A moment hierarchy for spins 1/2 on a polyhedron of 6 triangles, 6 pentagons and 6 hexagons

All 26 sites have spin s = 1/2. H = Σ J Sᵢ·Sⱼ over 42 bonds:
J = 1 on the path 1–2–…–26, 1–17, 1–20, 2–22, 3–8, 4–16, 5–14, 6–12, 7–11, 7–12, 9–23, 10–25, 13–26, 15–18, 16–18, 19–26, 21–24, 22–24
It has 6.7×10⁷ states and 6 site symmetries. Enclose its ground-state energy E₀.

Bounds are rounded outwards (lower ones down, upper ones up). Gaps and percentages come from the printed bounds.

Luttinger–Tisza. As a matrix, J + diag(μ) ⪰ 0 for μ = 2.35 on {1,5,9,10,14,20}, 2.97 on {2,4,8,13,19,25}, 3.01 on {3,26}, 2.18 on {6,11,15,17,21,23} and 2.21 on {7,12,16,18,22,24}. Then H + ½Σ μSᵢ² is a sum of squares, and E₀ ≥ −½Σ μ s(s+1) = −½(6×2.35×0.75 + 6×2.97×0.75 + 2×3.01×0.75 + 6×2.18×0.75 + 6×2.21×0.75) ≥ −24.105. With s² instead, unentangled states have ⟨H⟩ ≥ −8.035.

Or split H into solvable pieces and their symmetry images, and add up the minima. S(A) sums the spins on the sites A:
  S₂·S(1,3,22) ≥ −(1/2)×(3/2 + 1) = −1.25 [6 images]
  0.5 S₆·S(5,7,12) ≥ −0.5×(1/2)×(3/2 + 1) = −0.625 [6 images]
  0.5 S₁·S(17,20) ≥ −0.5×(1/2)×(1 + 1) = −0.5; likewise S₅·S(6,14), S₉·S(10,23), S₁₀·S(9,11), S₁₄·S(5,15) and S₂₀·S(1,21)
  0.25 S(6,7,12)² ≥ 0.25×(1/2)×(3/2) = 0.1875; likewise S(7,11,12)², S(15,16,18)², S(16,17,18)², S(21,22,24)² and S(22,23,24)²
Pairs in several pieces get their full J: 2×0.5 = 1 on 1–17, 1–20, 6–7, 6–12, 7–12 (and pairs equivalent by symmetry). Subtract the squares' s(s+1) terms, 4.5×0.75 = 3.375. So E₀ ≥ −6×1.25 − 6×0.625 − 6×0.5 + 6×0.1875 − 3.375 = −16.5. Luttinger–Tisza's optimum would make S₂·S(1,3,22) ≈ −2.22, below its minimum.

Singlets on 1–17, 2–22, 3–8, 4–16, 5–14, 6–12, 7–11, 9–23, 10–25, 13–26, 15–18, 19–20, 21–24 give E₀ ≤ −13×0.75 = −9.75.

Matrix-product states of spin 0 keeping 10, 30, 100 and 300 multiplets (15 s) certify E₀ ≤ −12.806, −13.055, −13.115 and −13.117. From below, minimize ⟨H⟩ over moments that obey ⟨O†O⟩ ≥ 0 for O in a growing span of operators, and two commutator conditions that any ground state meets. Quadratics are Sᵢ·Sⱼ, Sᵢ×Sⱼ and the symmetric traceless tensors SᵢᵃSⱼᵇ. Gaps are relative to the best trial energy, −13.117:
  the identity and the 26 spins, which is Luttinger–Tisza with the best μ (61 moments, <0.1 s): E₀ ≥ −24.048, gap 83%
  + quadratics on the 42 bonds (472 moments, 0.3 s): E₀ ≥ −14.487, gap 10%
  + ⟨[H, Sᵢ·Sⱼ×Sₖ]⟩ = 0 on connected sites, where it needs no new moments (472 moments, 0.3 s): E₀ ≥ −14.482, gap 10%
  + ⟨[O†, [H, O]]⟩ ≥ 0 on bonds (482 moments, 0.5 s): E₀ ≥ −14.051, gap 7.1%
So −0.5405 ≤ E₀/26 ≤ −0.5045. Entanglement gains at least −8.035 + 13.117 = 5.082, and the enclosure's width, 0.934, is 18% of that.

The quadratics gain 9.561 in reaching −14.487. That bound barely changes without Sᵢ·Sⱼ, falls to −16.123 (17% of the gain lost) without Sᵢ×Sⱼ and barely changes without the tensors.

Uncertified mean ⟨Sᵢ·Sⱼ⟩ in the last relaxation (trial state in brackets), for 57 of the 325 pairs:
  distance 1: −0.361 (−0.375) on 6 pairs like 1–2, −0.377 (−0.357) on 6 pairs like 1–17, −0.341 (−0.278) on 3 pairs like 1–20, −0.379 (−0.367) on 6 pairs like 2–3, −0.385 (−0.337) on 6 pairs like 2–22, −0.394 (−0.500) on 6 pairs like 6–7, −0.299 (−0.117) on 6 pairs like 6–12
  distance 2: 0.200 (0.172) on 6 pairs like 1–3
  distance 3: −0.206 (−0.182) on 6 pairs like 1–4
  distance 4: 0.148 (0.118) on 6 pairs like 1–5
The pieces' gap of 26% arises as the trial state's unrounded correlations give S₂·S(1,3,22) ≈ −1.08 against −1.25, 0.5 S₆·S(5,7,12) ≈ −0.49 against −0.625, 0.5 S₁·S(17,20) ≈ −0.32 against −0.5 and 0.25 S(6,7,12)² ≈ 0.26 against 0.1875.

With ⟨H⟩ at most the trial energy, quadratics and commutators certify that in any ground state ⟨Sᵢ·Sⱼ⟩, averaged over the 6 pairs like 6–12, is in [−0.638, 0.194], which leaves its sign open. Likewise S(S+1) ≤ 20.9, so the total spin is at most 4.